H, 5 bohr off the centre of a cavity of radius 10, m = 1: a two-sided bound from Temple's inequality, and the terms that raise the lower bound

An electron moves at distance a from a nucleus A of charge 1, fixed on the z axis at z = −2.5. Its distance from the point B on that axis at z = 2.5 is b, and a hard wall confines it to b ≤ 10. E is the lowest level with angular momentum 1 about the z axis. In atomic units
  H = −∇²/2 + V, with V = −1/a.
The task is to bound E from both sides, without a basis set. Proved bounds are rounded outwards at each step, starting from unrounded values. The window and the final percentages come from the printed energies, and a number after “at most” is rounded up.

The configurations are |a − b| ≤ 5 ≤ a + b with b ≤ 10. Let c = (a² + b² − 25)/(2ab), the cosine of the angle between the directions to A and B. The lowest state is unique and has no nodes beyond those that its symmetry forces, so it is χ times a function of a and b, where χ = x + iy. As ∇²χ = 0, ∇²(χf) = χΔf, where Δf = ∇²f + 2∇χ·∇f/χ. Then
  |∇a|² = 1, |∇b|² = 1, ∇a·∇b = c, Δa = 4/a, Δb = 4/b.

Let E₁ be the next level among states of this form, or the start of their continuum if there is none. On these states (H − E)(H − E₁) ≥ 0, as no level lies between. For a trial state with mean ⟨H⟩ < E₁ and variance σ² = ⟨H²⟩ − ⟨H⟩², that gives
  ⟨H⟩ − σ²/(E₁ − ⟨H⟩) ≤ E ≤ ⟨H⟩ (Temple's inequality).
E₁ may be replaced by a proved lower bound that is still above ⟨H⟩, but not by a variational estimate, which is too high. So first bound E₁ from below.

Share the kinetic energy between K = −κ∇²/2 − 1/a and L = −η²∇²/2, with κ + η² = 1.
Take K first, without the wall. This is hydrogen-like, with levels −1/(2κn²), and among all states with this angular momentum about the axis there is one with n = 2 below those with n = 3. So its two lowest levels are at least K₀ = −1/(8κ) and K₁ = −1/(18κ).
Now take L. The kinetic energy's levels are η²j²/200, where for the two lowest of this symmetry j is the first zero of the Bessel function of order 3/2 (j² > 20.19) or 5/2 (j² > 33.21). So its two lowest levels are at least L₀ = 0.1009η² and L₁ = 0.166η².
By Weyl's inequality, E₁ is at least K₁ + L₀ and at least K₀ + L₁. Scan η from 0 to 0.95 in steps of 0.05. Some of the results, including the best, are:
  η | K₁ + L₀ | K₀ + L₁
  0 | −0.0556 | −0.1250
  0.3 | −0.0520 | −0.1225
  0.6 | −0.0505 | −0.1356
  0.9 | −0.2107 | −0.5235
  0.5 | −0.0489 | −0.1252
The best is η = 0.5, which proves E₁ ≥ −0.0489.

So use E₁ ≥ −0.0489. Now take ψ = χwP exp(−S), where w = 100 − b² vanishes on the wall. For any function g,
  H(χg exp(−S)) = χ(Wg + ∇S·∇g − Δg/2) exp(−S), with W = V + ΔS/2 − |∇S|²/2.
The variance is the mean square of Hψ/ψ − ⟨H⟩, the deviation of the local energy. Each round shows how much of it lies in a few regions, but chooses its term by scanning a fixed list of 11 terms for P and 2 for S. A constant in a denominator is tried at two values, and the better is used. Terms are ranked by the lower bound that they give. The best term, one of the next four, the one with the lowest ⟨H⟩ and a few drawn at random are shortlisted and optimized more thoroughly, and the best of them is kept. A large variational calculation, which is no part of the proof, is done first to set the regions and the constants, to measure gains and to judge when to stop.
The tables below are only computed. Those of the shortlists use unrounded values, and leave out near-ties with the best. For each state that is kept, P is optimized again after S is rounded, and ⟨H⟩ and σ² are enclosed by quadrature with rigorous error bounds.

Start with S = 0.42a and P = 1.
Then ⟨H⟩ ≈ −0.10006 and σ² ≤ 7.88×10⁻⁴. Temple's correction is at most 7.88×10⁻⁴/0.0511 ≤ 0.0155, which proves −0.1156 ≤ E ≤ −0.1000.

Round 1. The variance in a few regions, which may overlap, is:
  region | probability | share of σ² | mean deviation there
  a < 2 | 6% | 25% | −0.043
  a > 6.7 | 11% | 15% | −0.003
  b > 7.9 | 5% | 38% | −0.056
With all the parameters optimized again for each shortlisted term:
  term | its coefficient | ⟨H⟩ | σ² | lower bound
  b² in S | −0.0089 | −0.103205 | 3.67×10⁻⁵ | −0.10388
  b⁴ in P | 0.00010 | −0.102992 | 1.36×10⁻⁴ | −0.10551
  a² in P | 0.015 | −0.099540 | 5.56×10⁻⁴ | −0.11053
  b²/(10 + a) in P | 0.14 | −0.102977 | 2.29×10⁻⁴ | −0.10722
Keep b² in S. Rounded, S = 0.497a − 0.009b² and P = 1.
Then ⟨H⟩ ≈ −0.1032010 and σ² ≤ 3.70×10⁻⁵. Temple's correction is at most 3.70×10⁻⁵/0.0543 ≤ 6.82×10⁻⁴, which proves −0.103883 ≤ E ≤ −0.103200.

Round 2. The variance in a few regions, which may overlap, is:
  region | probability | share of σ² | mean deviation there
  a < 2 | 8% | 3% | −0.0005
  a > 6.7 | 8% | 11% | 0.0001
  b > 7.9 | 8% | 41% | 0.001
With all the parameters optimized again for each shortlisted term:
  term | its coefficient | ⟨H⟩ | σ² | lower bound
  a³ in P | no gain (meaning under about 1% of what is left to gain)
  ab² in P | no gain
  a² in P | no gain
  b⁴ in P | 0.000012 | −0.103241 | 2.66×10⁻⁵ | −0.10373
  ab⁴ in P | 0.00000057 | −0.103222 | 3.31×10⁻⁵ | −0.10383
Keep b⁴ in P. Rounded, S = 0.496a − 0.0075b² and P = 1 + 0.000012b⁴.
Then ⟨H⟩ ≈ −0.1032424 and σ² ≤ 2.66×10⁻⁵. Temple's correction is at most 2.66×10⁻⁵/0.0543 ≤ 4.90×10⁻⁴, which proves −0.103733 ≤ E ≤ −0.103242.

Round 3. The variance in a few regions, which may overlap, is:
  region | probability | share of σ² | mean deviation there
  a < 2 | 8% | 11% | 0.0004
  a > 6.7 | 8% | 19% | −0.0009
  b > 7.9 | 8% | 45% | 0.001
With all the parameters optimized again for each shortlisted term:
  term | its coefficient | ⟨H⟩ | σ² | lower bound
  ab² in P | −0.00039 | −0.1032459 | 1.41×10⁻⁵ | −0.103504
  a³b² in P | −0.0000012 | −0.1032311 | 2.37×10⁻⁵ | −0.103667
  b²/(10 + a) in P | 0.049 | −0.1032632 | 1.95×10⁻⁵ | −0.103623
  ab⁴ in P | −0.0000029 | −0.1032476 | 1.88×10⁻⁵ | −0.103593
Keep ab² in P, although b²/(10 + a) in P gives a lower ⟨H⟩. Rounded, S = 0.49a − 0.008b² and P = 1 + 0.00003b⁴ − 0.00038ab².
Then ⟨H⟩ ≈ −0.1032437 and σ² ≤ 1.44×10⁻⁵. Temple's correction is at most 1.44×10⁻⁵/0.0543 ≤ 2.66×10⁻⁴, which proves −0.103510 ≤ E ≤ −0.103243.

Round 4. The variance in a few regions, which may overlap, is:
  region | probability | share of σ² | mean deviation there
  a < 2 | 8% | 2% | 0.0009
  a > 6.7 | 7% | 53% | −0.007
  b > 7.9 | 8% | 49% | −0.0006
With all the parameters optimized again for each shortlisted term:
  term | its coefficient | ⟨H⟩ | σ² | lower bound
  a in P | 0.028 | −0.1032444 | 1.33×10⁻⁵ | −0.103489
  a² in S | −0.0014 | −0.1032868 | 1.08×10⁻⁵ | −0.103485
  a³ in P | 0.00023 | −0.1033124 | 6.31×10⁻⁶ | −0.103428
  1/(10 + a) in P | no gain
  a³b² in P | 0.00000073 | −0.1032582 | 1.25×10⁻⁵ | −0.103489
  a⁴ in P | 0.000014 | −0.1032980 | 7.84×10⁻⁶ | −0.103442
Keep a³ in P. Rounded, S = 0.484a − 0.008b² and P = 1 + 0.000038b⁴ − 0.00065ab² + 0.000216a³.
Then ⟨H⟩ ≈ −0.1033121 and σ² ≤ 6.51×10⁻⁶. Temple's correction is at most 6.51×10⁻⁶/0.0544 ≤ 1.20×10⁻⁴, which proves −0.103433 ≤ E ≤ −0.103312.

Round 5. The variance in a few regions, which may overlap, is:
  region | probability | share of σ² | mean deviation there
  a < 2 | 8% | 3% | −0.0002
  a > 6.7 | 8% | 34% | −0.0007
  b > 7.9 | 8% | 76% | −0.0005
With all the parameters optimized again for each shortlisted term:
  term | its coefficient | ⟨H⟩ | σ² | lower bound
  a⁴ in P | no gain
  a in P | no gain
  b² in P | −0.0036 | −0.1033151 | 5.03×10⁻⁶ | −0.103408
  b²/(10 + a) in P | −0.051 | −0.1033163 | 3.63×10⁻⁶ | −0.103383
Keep b²/(10 + a) in P. Rounded, S = 0.488a − 0.013b² and P = 1 + 0.00004b⁴ − 0.00084ab² + 0.00028a³ − 0.05b²/(10 + a).
Then ⟨H⟩ ≈ −0.10331618 and σ² ≤ 3.67×10⁻⁶. Temple's correction is at most 3.67×10⁻⁶/0.0544 ≤ 6.75×10⁻⁵, which proves −0.1033837 ≤ E ≤ −0.1033161.

Round 6. The variance in a few regions, which may overlap, is:
  region | probability | share of σ² | mean deviation there
  a < 2 | 8% | 3% | 0.0001
  a > 6.7 | 8% | 28% | 0.0001
  b > 7.9 | 8% | 64% | −0.0025
With all the parameters optimized again for each shortlisted term:
  term | its coefficient | ⟨H⟩ | σ² | lower bound
  a in P | 0.055 | −0.1033192 | 2.17×10⁻⁶ | −0.103359
  ab⁴ in P | −0.0000013 | −0.1033113 | 2.44×10⁻⁶ | −0.103356
  a² in P | no gain
Keep ab⁴ in P, although a in P gives a lower ⟨H⟩. Rounded, S = 0.49a − 0.013b² and P = 1 + 0.0000506b⁴ − 0.000827ab² + 0.00034a³ − 0.057b²/(10 + a) − 0.00000135ab⁴.
Then ⟨H⟩ ≈ −0.10331255 and σ² ≤ 2.40×10⁻⁶. Temple's correction is at most 2.40×10⁻⁶/0.0544 ≤ 4.42×10⁻⁵, which proves −0.1033568 ≤ E ≤ −0.1033125.

Round 7. The variance in a few regions, which may overlap, is:
  region | probability | share of σ² | mean deviation there
  a < 2 | 8% | 3% | 0.0006
  a > 6.7 | 9% | 51% | 0.0019
  b > 7.9 | 8% | 51% | −0.0008
With all the parameters optimized again for each shortlisted term:
  term | its coefficient | ⟨H⟩ | σ² | lower bound
  b²/(2 + a) in P | no gain
  a⁴ in P | 0.0000087 | −0.10331618 | 1.72×10⁻⁶ | −0.1033479
  a in P | 0.058 | −0.10331967 | 1.08×10⁻⁶ | −0.1033395
  a² in P | −0.00073 | −0.10331431 | 2.11×10⁻⁶ | −0.1033530
Keep a in P. Rounded, S = 0.544a − 0.0147b² and P = 1 + 0.0000684b⁴ − 0.00136ab² + 0.000497a³ − 0.077b²/(10 + a) − 0.00000144ab⁴ + 0.058a.
Then ⟨H⟩ ≈ −0.10331948 and σ² ≤ 1.11×10⁻⁶. Temple's correction is at most 1.11×10⁻⁶/0.0544 ≤ 2.05×10⁻⁵, which proves −0.1033400 ≤ E ≤ −0.1033194.

Round 8. The variance in a few regions, which may overlap, is:
  region | probability | share of σ² | mean deviation there
  a < 2 | 8% | 14% | 0.0002
  a > 6.7 | 9% | 37% | 0.0011
  b > 7.9 | 8% | 56% | −0.0004
With all the parameters optimized again for each shortlisted term:
  term | its coefficient | ⟨H⟩ | σ² | lower bound
  a² in P | 0.0011 | −0.10332011 | 9.94×10⁻⁷ | −0.1033384
  a³b² in P | 0.0000011 | −0.10332037 | 7.43×10⁻⁷ | −0.1033340
  a⁴ in P | 0.0000069 | −0.10331961 | 9.71×10⁻⁷ | −0.1033374
  1/(2 + a) in P | 0.063 | −0.10332048 | 7.69×10⁻⁷ | −0.1033346
Keep a³b² in P, although 1/(2 + a) in P gives a lower ⟨H⟩. Rounded, S = 0.525a − 0.0143b² and P = 1 + 0.0000667b⁴ − 0.001133ab² + 0.00034a³ − 0.073b²/(10 + a) − 0.00000236ab⁴ + 0.036a + 0.0000011a³b².
Then ⟨H⟩ ≈ −0.10332025 and σ² ≤ 7.66×10⁻⁷. Temple's correction is at most 7.66×10⁻⁷/0.0544 ≤ 1.41×10⁻⁵, which proves −0.1033344 ≤ E ≤ −0.1033202.
Only eight rounds were planned, so stop here.

The window is 1.4×10⁻⁵ wide. The large variational calculation gives E ≈ −0.1033214 and E₁ ≤ −0.0047 (computed). So 92% of the window lies below E, and a better bound on E₁ could cut Temple's correction by at most 45%.